Two-electron density-matrix bounds for SH⁻ at 1.6 Å, (6e, 6o)

The bond is stretched from 1.36 to 1.6 Å. H is the Coulomb Hamiltonian of 6 electrons in the 6 natural orbitals of a ¹A₁ CASSCF/cc-pVTZ solution, with 6 inner orbitals (4 a₁, 1 b₁, 1 b₂) kept full. This finite model is defined by its integrals in double precision, and its lower bounds say nothing about the continuum.

Orbitals (C2v labels; main atomic weights; outer means beyond the valence shells):
1 (b₁), 2 (b₂): S 3pπ
3 (a₁): σ; S 3p 52%, H 1s 45%
4 (a₁): σ*; S 3p 46%, H 1s 45%
5 (a₁), 6 (a₂): outer S dδ

The determinant Φ with occupations |222000⟩ lies at −398.1116 hartree. E is H's lowest singlet eigenvalue, in millihartree (mEh) from there, and −E will be called the correlation energy. How closely does each positivity condition bound E, and what does it forbid?

Energy bounds are rounded outwards (lower ones down, upper ones up). The gaps and percentages that follow come from the printed numbers, and are rounded down where marked ≥.

⟨H⟩ is linear in the one- and two-electron density matrices (the moments), so its minimum under conditions that every state obeys is a lower bound, here certified in interval arithmetic. The minimizing moments are called the optimum. With annihilators a, occupations n = a†a and their total N, ⟨B†B⟩ ≥ 0 for any linear combination B of monomials aa (D), a†a† (Q) or a†a (G). For aaa (T1) or a†aa (T2), the three-electron terms cancel in ⟨B†B + BB†⟩ ≥ 0. The moments are spin-invariant, and obey the sum rules ⟨X(N − 6)⟩ = ⟨XS_z⟩ = 0 for X = 1 or a†a. So the 6 electrons form 6 singlet and 9 triplet pairs, as do the 6 holes. The 120 distinct moments fill blocks of these sizes.
operators | A₁ | A₂ | B₁ | B₂
D, Q, spin 0 | 9 | 4 | 4 | 4
D, Q, spin 1 | 3 | 4 | 4 | 4
G, spin 0 | 12 | 8 | 8 | 8
G, spin 1 | 12 | 8 | 8 | 8
T1, spin 1/2 | 19 | 17 | 17 | 17
T1, spin 3/2 | 2 | 6 | 6 | 6
T2, spin 1/2 | 60 | 52 | 52 | 52
T2, spin 3/2 | 21 | 23 | 23 | 23

H couples Φ by V = 136 mEh to a function with occupations |220200⟩ that lies Δ = 805 above it, so those two alone reach about Δ/2 − √(V² + Δ²/4) = −22. Full CI (55 ¹A₁ functions) gives a state Ψ with the leading weights |222000⟩ 0.954, |220200⟩ 0.025, |112011⟩ 0.0069, |202020⟩ 0.0023, |022020⟩ 0.0023, |202002⟩ 0.0023 and occupations 1.979, 1.979, 1.949, 0.056, 0.018, 0.018. Ψ proves E ≤ −52.7324 and is numerically exact, so a lower bound's gap to that is its own slack. Among cheaper upper bounds, CISD (19 functions) gives −51.43, CISDT (36 functions) gives −51.43 and CISDTQ (52 functions) gives −52.7237.

In the ladder, Pauli caps each spin orbital at one electron. An eigenvalue is the least value of a condition's mean square over B with coefficients of norm 1, and the last column has those below −10⁻⁵ of the next two conditions, at each optimum.
conditions | E ≥ | gap | gap over −E | seconds | eigenvalues
D | −589 | 536.2676 | 1017% | 0.01 | Q −2.0, G −4.2
D+Pauli | −380 | 327.2676 | 621% | 0.01 | Q −1.0, G −1.5
DQ | −176.9 | 124.1676 | 235% | 0.02 | G −0.30, T1 −0.13
DG | −60.61 | 7.8776 | 15% | 0.02 | Q −0.044, T1 −0.038
DQG | −56.15 | 3.4176 | 6.5% | 0.04 | T1 −0.0040, T2 −0.0078
DQG+T1 | −53.228 | 0.4956 | 0.94% | 0.06 | T2 −0.00079
DQG+T2 | −52.8028 | 0.0704 | 0.13% | 0.2 | –
DQG+T1+T2 | −52.8028 | 0.0704 | 0.13% | 0.2 | –

D alone lets orbital 3 [σ] hold 2.74 electrons, and Pauli closes 39% of the D gap.

The D+Pauli optimum violates Q, for example on orbital 3 [σ]. For B = a†₃↑a†₃↓, B†B = (1−n₃↑)(1−n₃↓) = 1 − n₃↑ − n₃↓ + n₃↑n₃↓ has the mean 0.026 in Ψ, but −0.779 in that optimum. In all, Q closes 62% of the D+Pauli gap. Imposing this inequality alone gives E ≥ −332, or 24% of the gain from Q.

The DQ optimum violates G, for example on orbitals 1, 2 [S 3pπ]. Take B₁ = a†₂↑a₁↓ and B₂ = a†₁↑a₂↓.
rounded mean of | Ψ | DQ
B₁†B₁ = n₁↓(1−n₂↑) = n₁↓ − n₁↓n₂↑ | 0.008 | −0.004
B₂†B₂ = (1−n₁↑)n₂↓ = n₂↓ − n₁↑n₂↓ | 0.008 | −0.004
B₁†B₂ = a†₁↓a₂↑a†₁↑a₂↓ = −a†₁↑a†₁↓a₂↓a₂↑ | −0.004 | −0.075
The last column's −0.004 for B₁ is already impossible, and the cross term makes it worse. For B = B₁ + B₂, ⟨B†B⟩ = −0.004 − 0.004 − 2×0.075 = −0.158, against 0.008 in Ψ. In all, G closes 97% of the DQ gap. Imposing this 2×2 block alone gives E ≥ −159.2, or 15% of the gain from G. All of G on these 2 orbitals gives E ≥ −145.0, or 26% of that gain.

The DG optimum violates Q, for example on orbitals 2 [S 3pπ], 3 [σ] and 4 [σ*]. Take B₁ = a†₄↑a†₄↓, B₂ = a†₃↑a†₃↓ and B₃ = a†₂↑a†₂↓.
rounded mean of | Ψ | DG
B₁†B₁ = (1−n₄↑)(1−n₄↓) = 1 − n₄↑ − n₄↓ + n₄↑n₄↓ | 0.970 | 0.966
B₂†B₂ = (1−n₃↑)(1−n₃↓) = 1 − n₃↑ − n₃↓ + n₃↑n₃↓ | 0.026 | 0.023
B₃†B₃ = (1−n₂↑)(1−n₂↓) = 1 − n₂↑ − n₂↓ + n₂↑n₂↓ | 0.006 | 0.007
B₁†B₂ = a₄↓a₄↑a†₃↑a†₃↓ = a†₃↑a†₃↓a₄↓a₄↑ | −0.158 | −0.166
B₁†B₃ = a₄↓a₄↑a†₂↑a†₂↓ = a†₂↑a†₂↓a₄↓a₄↑ | −0.022 | −0.052
B₂†B₃ = a₃↓a₃↑a†₂↑a†₂↓ = a†₂↑a†₂↓a₃↓a₃↑ | 0.004 | −0.013
For B = B₁ + 4B₂ + 3B₃, the last column gives ⟨B†B⟩ = 0.966 + 16×0.023 + 9×0.007 − 8×0.166 − 6×0.052 − 24×0.013 = −0.555, against 0.140 in Ψ. In all, Q closes 57% of the DG gap. Imposing this 3×3 block alone gives E ≥ −59.02, or 36% of the gain from Q. All of Q on these 3 orbitals gives E ≥ −58.07, or 57% of that gain.

The DQG optimum violates T1, for example on orbitals 1 [S 3pπ], 3 [σ] and 4 [σ*]. For B = a₄↑a₃↑a₁↓ (braces are anticommutators), {B†, B} = n₁↓n₃↑n₄↑ + (1−n₁↓)(1−n₃↑)(1−n₄↑) = 1 − n₁↓ − n₃↑ − n₄↑ + n₁↓n₃↑ + n₁↓n₄↑ + n₃↑n₄↑ has the mean 0.0012 in Ψ, but −0.0017 in that optimum. In all, T1 closes 85% of the DQG gap. Imposing this inequality alone gives E ≥ −56.00, or 5.1% of the gain from T1. All of T1 on these 3 orbitals gives E ≥ −55.97, or 6.2% of that gain.

The DQG optimum violates T2, for example on orbitals 1, 2 [S 3pπ], 3 [σ], 4 [σ*] and 6 [outer S dδ]. Take B₁ = a†₁↑a₃↑a₂↑ and B₂ = a†₆↑a₄↑a₃↑.
rounded mean of | Ψ | DQG
{B₁†, B₁} = (1−n₁↑)n₂↑n₃↑ + n₁↑(1−n₂↑)(1−n₃↑) = n₁↑ − n₁↑n₂↑ − n₁↑n₃↑ + n₂↑n₃↑ | 0.0078 | 0.0055
{B₂†, B₂} = n₃↑n₄↑(1−n₆↑) + (1−n₃↑)(1−n₄↑)n₆↑ | 0.0025 | −0.0004
{B₁†, B₂} = −[n₃↑ + (1−n₃↑)]a†₂↑a†₆↑a₄↑a₁↑ = −a†₂↑a†₆↑a₄↑a₁↑ | −0.0018 | −0.0034
The last column's −0.0004 for B₂ is already impossible, and the cross term makes it worse. For B = B₁ + 2B₂, ⟨B†B + BB†⟩ = 0.0055 − 4×0.0004 − 4×0.0034 = −0.0097, against 0.0106 in Ψ. In all, T2 closes 98% of the DQG gap. Imposing this 2×2 block alone gives E ≥ −56.08, or 2.1% of the gain from T2. All of T2 on these 5 orbitals gives E ≥ −54.518, or 49% of that gain.

The DQG+T1 optimum violates T2, for example on orbitals 3 [σ] and 4 [σ*]. Take B₁ = a†₄↓a₄↑a₃↑ and B₂ = a†₃↓a₄↑a₃↑.
rounded mean of | Ψ | DQG+T1
{B₁†, B₁} = n₃↑n₄↑(1−n₄↓) + (1−n₃↑)(1−n₄↑)n₄↓ = n₄↓ + n₃↑n₄↑ − n₃↑n₄↓ − n₄↑n₄↓ | 0.00150 | 0.00125
{B₂†, B₂} = n₃↑(1−n₃↓)n₄↑ + (1−n₃↑)n₃↓(1−n₄↑) | 0.00000 | −0.00004
{B₁†, B₂} = −[n₃↑n₄↑ − (1−n₃↑)(1−n₄↑)]a†₃↓a₄↓ = (1 − n₃↑ − n₄↑)a†₃↓a₄↓ | −0.00005 | −0.00035
The last column's −0.00004 for B₂ is already impossible, and the cross term makes it worse. For B = B₁ + 3B₂, ⟨B†B + BB†⟩ = 0.00125 − 9×0.00004 − 6×0.00035 = −0.00121, against 0.00120 in Ψ. In all, T2 closes 86% of the DQG+T1 gap. Imposing this 2×2 block alone gives E ≥ −53.209, or 4.5% of the gain from T2. All of T2 on these 2 orbitals gives E ≥ −53.209, or 4.5% of that gain.

The optima's moments, here and above, are uncertified. In this selection, n with no arrow counts both spins.
rounded mean of | Ψ | DQG+T1+T2 | DQG+T1 | DQG | DQ
n₁, n₂ | 1.979 | 1.979 | 1.979 | 1.978 | 1.912
n₃ | 1.949 | 1.948 | 1.948 | 1.948 | 1.912
n₄ | 0.056 | 0.057 | 0.057 | 0.054 | 0.088
n₅, n₆ | 0.018 | 0.018 | 0.019 | 0.021 | 0.088
a†₄↑a†₄↓a₃↓a₃↑ | −0.158 | −0.158 | −0.158 | −0.158 | −0.280
a†₅↑a†₅↓a₁↓a₁↑ | −0.048 | −0.048 | −0.049 | −0.051 | −0.206
a†₄↑a†₄↓a₁↓a₁↑ | −0.022 | −0.022 | −0.024 | −0.025 | −0.020

So −52.8028 ≤ E ≤ −52.7324. CISD provably holds at least 51.43/56.15 ≥ 91.5% of the correlation energy by DQG, and 51.43/52.8028 ≥ 97.4% by DQG+T1+T2.